Charge transfer with five strictly correlated electrons on 9 sites of a square lattice

A finite lattice model has five electrons, at most one per site. The sites are A (0,0), B (1,0), C (3,0), D (4,0), E (5,0), F (3,1), G (4,1), H (5,1), J (4,2):

  A B   C D E
        F G H
          J

The softened Coulomb pair energy 200/√(r² + 2) is rounded to w = 115, 100, 82, 76, 60, 58, 52, 47, 46, 43, 38, 38 at squared distances r² = 1, 2, 4, 5, 9, 10, 13, 16, 17, 20, 25, 26. For 0 ≤ x ≤ 0.7 the mean occupations are ρ = A 0.4, B 0.2 + x, C 0.5, D 0.5, E 0.3 + x, F 0.8 − x, G 0.6, H 0.7, J 1 − x. A plan is a mixture of configurations (lists of occupied sites) with these means, and V(x) is the least mean repulsion of any plan.

The pair energies are
    B  C   D   E   F   G   H   J
A 115 60  47  38  58  46  38  43
B     82  60  47  76  58  46  52
C        115  82 115 100  76  76
D            115 100 115 100  82
E                 76 100 115  76
F                    115  82 100
G                        115 115
H                            100

Lower bounds. For a potential u on the sites, let c be the least of repulsion minus summed u over the 126 configurations. Averaging over a plan gives V(x) ≥ c + Σ u_i ρ_i(x), a line of slope u_B + u_E − u_F − u_J. Each u below is optimal at the stated x, and a configuration that attains c is in brackets.
1. At x = 0, u = (0, 48, 188, 214, 174, 225, 270, 213, 204) has c = 769 − 875 = −106 (ACGHJ) and Σuρ = 957.9 − 207x, so V ≥ 851.9 − 207x.
2. At x = 0.7, u = (0, 51, 103, 144, 122, 103, 148, 121, 79) has c = 741 − 465 = 276 (ABDEG) and Σuρ = 505.2 − 9x, so V ≥ 781.2 − 9x.
3. Lines 1 and 2 cross at x ≈ 0.36, where u = (0, 52, 189, 221, 184, 198, 234, 198, 165) has c = 737 − 773 = −36 (ACDHJ) and Σuρ = 873 − 127x, so V ≥ 837 − 127x.
4. Lines 1 and 3 cross at x ≈ 0.19, where u = (0, 51, 191, 214, 174, 219, 264, 207, 195) has c = 736 − 824 = −88 (ACEGJ) and Σuρ = 938.4 − 189x, so V ≥ 850.4 − 189x.
5. Lines 2 and 3 cross at x ≈ 0.47, where u = (0, 52, 118, 150, 113, 127, 163, 127, 94) has c = 740 − 492 = 248 (ABDGH) and Σuρ = 560.6 − 56x, so V ≥ 808.6 − 56x.
6. Lines 1 and 4 cross at x ≈ 0.08, where u = (0, 48, 188, 214, 174, 219, 264, 207, 198) has c = 736 − 824 = −88 (ACEGJ) and Σuρ = 939.3 − 195x, so V ≥ 851.3 − 195x.
7. Lines 3 and 4 cross at x ≈ 0.22, where u = (0, 51, 188, 221, 184, 198, 243, 207, 174) has c = 737 − 790 = −53 (ACDHJ) and Σuρ = 893 − 137x, so V ≥ 840 − 137x.
8. Lines 2 and 5 cross at x ≈ 0.58, where u = (0, 51, 103, 136, 114, 111, 148, 113, 79) has c = 741 − 449 = 292 (ABDEG) and Σuρ = 499.6 − 25x, so V ≥ 791.6 − 25x.
9. Lines 5 and 8 cross at x ≈ 0.55, where u = (0, 51, 117, 150, 114, 126, 163, 128, 94) has c = 740 − 492 = 248 (ABDGH) and Σuρ = 560.1 − 55x, so V ≥ 808.1 − 55x.

Upper bounds. At both ends, and wherever the highest line changes, a plan attains it:
x = 0: 0.3 ADFHJ + 0.3 CEFGJ + 0.1 ACGHJ + 0.1 BDFHJ + 0.1 BDGHJ + 0.1 CFGHJ costs 0.3·750 + 0.3·955 + 0.1·769 + 0.1·798 + 0.1·843 + 0.1·994 = 851.9.
Lines 1 and 6, x = 0.6/12 = 0.05: 0.3 CEFGJ + 0.2 ADFHJ + 0.15 ACGHJ + 0.15 BDFHJ + 0.1 BDGHJ + 0.05 ADFGH + 0.05 CEFHJ costs 0.3·955 + 0.2·750 + 0.15·769 + 0.15·798 + 0.1·843 + 0.05·816 + 0.05·898 = 841.55.
Lines 6 and 4, x = 0.9/6 = 0.15: 0.25 BDFHJ + 0.2 ACEGJ + 0.15 ADFGH + 0.15 CEFHJ + 0.1 BDGHJ + 0.1 CEFGJ + 0.05 ACGHJ costs 0.25·798 + 0.2·736 + 0.15·816 + 0.15·898 + 0.1·843 + 0.1·955 + 0.05·769 = 822.05.
Lines 4 and 7, x = 10.4/52 = 0.2: 0.3 ACEGJ + 0.2 BDFHJ + 0.2 CEFHJ + 0.1 ADFGH + 0.1 BDFGH + 0.1 BDGHJ costs 0.3·736 + 0.2·798 + 0.2·898 + 0.1·816 + 0.1·867 + 0.1·843 = 812.6.
Lines 7 and 3, x = 3/10 = 0.3: 0.2 ACDHJ + 0.2 ACEGJ + 0.2 BEFGH + 0.1 BDEGJ + 0.1 BDFGH + 0.1 BDFHJ + 0.1 CEFHJ costs 0.2·737 + 0.2·736 + 0.2·830 + 0.1·820 + 0.1·867 + 0.1·798 + 0.1·898 = 798.9.
Lines 3 and 5, x = 28.4/71 = 0.4: 0.3 BEFGH + 0.2 ACDHJ + 0.2 ACEGJ + 0.1 BCDHJ + 0.1 BDEFH + 0.1 BDEGJ costs 0.3·830 + 0.2·737 + 0.2·736 + 0.1·789 + 0.1·817 + 0.1·820 = 786.2.
Lines 5 and 9, x = 0.5: 0.2 ACEGJ + 0.2 BDEFH + 0.1 ABDGH + 0.1 ACDHJ + 0.1 BCEGH + 0.1 BCEHJ + 0.1 BDEGJ + 0.1 BEFGH costs 0.2·736 + 0.2·817 + 0.1·740 + 0.1·737 + 0.1·821 + 0.1·752 + 0.1·820 + 0.1·830 = 780.6.
Lines 9 and 8, x = 16.5/30 = 0.55: 0.25 BDEFH + 0.2 ACEGJ + 0.15 ABDGH + 0.15 BCEHJ + 0.1 BCEGH + 0.1 BDEGJ + 0.05 ACEGH costs 0.25·817 + 0.2·736 + 0.15·740 + 0.15·752 + 0.1·821 + 0.1·820 + 0.05·770 = 777.85.
Lines 8 and 2, x = 10.4/16 = 0.65: 0.25 BCEHJ + 0.2 ABDEG + 0.15 ACEGH + 0.15 BDEFH + 0.1 BCEGH + 0.1 BDEGJ + 0.05 ABDGH costs 0.25·752 + 0.2·741 + 0.15·770 + 0.15·817 + 0.1·821 + 0.1·820 + 0.05·740 = 775.35.
x = 0.7: 0.3 ABDEG + 0.2 BCEGH + 0.2 BCEHJ + 0.1 ACEGH + 0.1 BDEFH + 0.1 BDEHJ costs 0.3·741 + 0.2·821 + 0.2·752 + 0.1·770 + 0.1·817 + 0.1·793 = 774.9.
Mixing neighbouring plans attains it in between, so V is exact throughout. Its greatest sag below its end-to-end chord is 21.7, and relative to that the largest gap was 63% with 2 lines, 24% with 3 or 4, 4.9% with 5 to 7 and 0.22% with 8.

At a kink two potentials are optimal, so their difference stops a combination of counts n from fluctuating:
x | slope | in every optimal plan
0.05 | −207 → −195 | n(FGHJ) = 3
0.15 | −195 → −189 | n(BC) − n(J) = 0
0.2 | −189 → −137 | 31n(E) + 28n(D) + 21n(ABH) + 18n(C) = 70, and also n(DE) = 1
0.3 | −137 → −127 | n(BC) − 9n(GHJ) = −17
0.4 | −127 → −56 | n(AB) = 1
0.5 | −56 → −55 | n(EH) − n(BCF) = 0
0.55 | −55 → −25 | 15n(ABE) + n(CD) = 31
0.65 | −25 → −9 | n(DEH) − n(F) = 2
For any bias b between −127 and −56, V(x) − bx is least at x = 0.4.